The scattering parameter of the finite-range potential 1 − r⁶ in two dimensions, |m| = 1, bounded by its Born series

In the continuum in two dimensions, H = −∇² + g v(r) (ħ = 1, mass ½), with v(r) = 1 − r⁶ for r < 1 and v = 0 beyond. At zero energy and |m| = 1 the radial function R approaches r − a/r. How tightly do N Born terms confine a at g = 100 and g = −4.7, and what changes with |m| = 2?

Bounds are rounded outwards (lower ones down, upper ones up), as is the limit on the eigenvalues x, but coefficients in formulas go to the nearest. Percentages, except shares of μ, come from the printed numbers.

Expand R/r = Σ(−g)ⁿfₙ from the free solution f₀ = 1. Later orders are bounded and solve −fₙ₊₁″ − 3fₙ₊₁′/r = v fₙ with fₙ₊₁′(1) = −2fₙ₊₁(1). Then a = m₀g − m₁g² + m₂g³ − …, with mₙ = fₙ₊₁(1).

v f₀ = 1 − r⁶
f₁ = 3/16 − r²/8 + r⁸/80
m₀ = 3/40 = 0.075
v f₁ = 3/16 − r²/8 − 3r⁶/16 + 11r⁸/80 − r¹⁴/80
f₂ = 333/12800 − 3r²/128 + r⁴/192 + 3r⁸/1280 − 11r¹⁰/9600 + r¹⁶/23040
m₁ = 13/1440 ≈ 0.009027778
v f₂ = 333/12800 − 3r²/128 + r⁴/192 − 333r⁶/12800 + 33r⁸/1280 − 61r¹⁰/9600 − 3r¹⁴/1280 + 137r¹⁶/115200 − r²²/23040
f₃ = 55829/16588800 − 333r²/102400 + r⁴/1024 − r⁶/9216 + 333r⁸/1024000 − 11r¹⁰/51200 + 61r¹²/1612800 + r¹⁶/122880 − 137r¹⁸/41472000 + r²⁴/14376960
m₂ = 39649/34944000 ≈ 0.001134644
m₃ ≈ 0.0001436033, m₄ ≈ 0.00001819814, m₅ ≈ 2.306733×10⁻⁶, m₆ ≈ 2.924077×10⁻⁷

These are moments of a positive measure μ on the eigenvalues x of the Birman–Schwinger kernel K = √v (−∇²)⁻¹ √v, and a = ∫ g dμ/(1 + gx). Here Tr K = 3/16 = 0.1875 and Tr K² = 27/1600 = 0.016875, which exceeds each x², so 0 < x < 1/7.6. For g > −7.6, Jensen's inequality for dμ shows that (3g/40)/(1 + 13g/108) is below a for repulsion and above it for attraction. For x dμ it gives a ≤ 3g/40 − (13g²/1440)/(1 + 118947g/946400). For (1 − 7.6x)dμ, whose mean is (m₁ − 7.6m₂)/(m₀ − 7.6m₁) = 4609/72800, it gives a ≥ (10465g/849861)/(1 + 4609g/72800) + 0.0626862g/(1 + 5g/38). With m₀m₂ − m₁² ≈ 3.5975×10⁻⁶, m₀m₃ − m₁m₂ ≈ 5.2693×10⁻⁷ and m₁m₃ − m₂² ≈ 9.0014×10⁻⁹, the two-point Gauss rule sharpens the first formula to (3g/40 + 0.00195749g²)/(1 + 0.146470g + 0.00250210g²). Decimals are shown rounded, while these formulas, the Born sums and the bounds use unrounded ones. The tables use such rules for N moments, fixing nodes at the ends of the range as needed (Radau, Lobatto), and gaps are relative to a as found by direct integration.

At g = 100 the series diverges, its radius being below m₀/m₁ ≈ 8.308:
N | Born sum | lower | upper | gap
1 | 7.500 | 0.529 | 7.50 | 1030%
2 | −82.78 | 0.575 | 1.124 | 81%
3 | 1052 | 0.610 | 0.847 | 35%
4 | −13310 | 0.665 | 0.803 | 20%
5 | 168700 | 0.667 | 0.6848 | 2.6%
6 | −2138000 | 0.67681 | 0.6838 | 1.0%
7 | 2.710×10⁷ | 0.67688 | 0.67775 | 0.13%
Direct integration (uncertified) gives 0.67752, so the upper bound has 91% of the slack at N = 4. The hard sphere's a ≤ 1 beats the upper bound up to N = 2.

At g = −4.7 the sector has no bound state, since 4.7 < 7.6:
N | Born sum | lower | upper | gap
1 | −0.3525 | −0.924 | −0.352 | 68%
2 | −0.5519 | −0.876 | −0.811 | 7.7%
3 | −0.6697 | −0.855 | −0.8397 | 1.8%
4 | −0.7398 | −0.8461 | −0.842986 | 0.37%
5 | −0.7815 | −0.843142 | −0.8430478 | 0.011%
6 | −0.8064 | −0.8430541 | −0.843050328 | 0.00045%
Direct integration (uncertified) gives −0.843050357, so the four-term sum misses by 12% and the Gauss rule by 0.0076%.

With |m| = 2, R approaches r² − a/r², R/r² = Σ(−g)ⁿfₙ, f₀ = 1 and −fₙ₊₁″ − 5fₙ₊₁′/r = v fₙ with fₙ₊₁′(1) = −4fₙ₊₁(1):
v f₀ = 1 − r⁶
f₁ = 3/32 − r²/12 + r⁸/96
m₀ = 1/48 ≈ 0.02083333
v f₁ = 3/32 − r²/12 − 3r⁶/32 + 3r⁸/32 − r¹⁴/96
f₂ = 59/10240 − r²/128 + r⁴/384 + r⁸/1024 − 3r¹⁰/4480 + r¹⁶/30720
m₁ = 1/1120 ≈ 0.0008928571
v f₂ = 59/10240 − r²/128 + r⁴/384 − 59r⁶/10240 + 9r⁸/1024 − 11r¹⁰/3360 − r¹⁴/1024 + 151r¹⁶/215040 − r²²/30720
f₃ = 3791/12386304 − 59r²/122880 + r⁴/4096 − r⁶/23040 + 59r⁸/983040 − 9r¹⁰/143360 + 11r¹²/645120 + r¹⁶/327680 − 151r¹⁸/85155840 + r²⁴/20643840
m₂ = 5/118272 ≈ 0.00004227543
m₃ = 2993/1459814400
Now Tr K = 3/32 = 0.09375 and Tr K² = 7/2560 ≈ 0.0027344, so 0 < x < 1/19.1. For g > −19.1, 0.00664898g/(1 + 505g/22352) + 0.0141844g/(1 + 10g/191) ≤ a ≤ g/48 − (g²/1120)/(1 + 25g/528). At g = 100 that is 0.431 ≤ a ≤ 0.527, around the integrated 0.4625, a gap of 21% instead of 35%. The Gauss rule (g/48 + 0.000345967g²)/(1 + 17057g/286848 + 5461g²/10517760) gives a ≥ 0.4566. Numerically, the largest x is 1/20.42 instead of 1/7.889, and its share of μ 83% instead of 94%.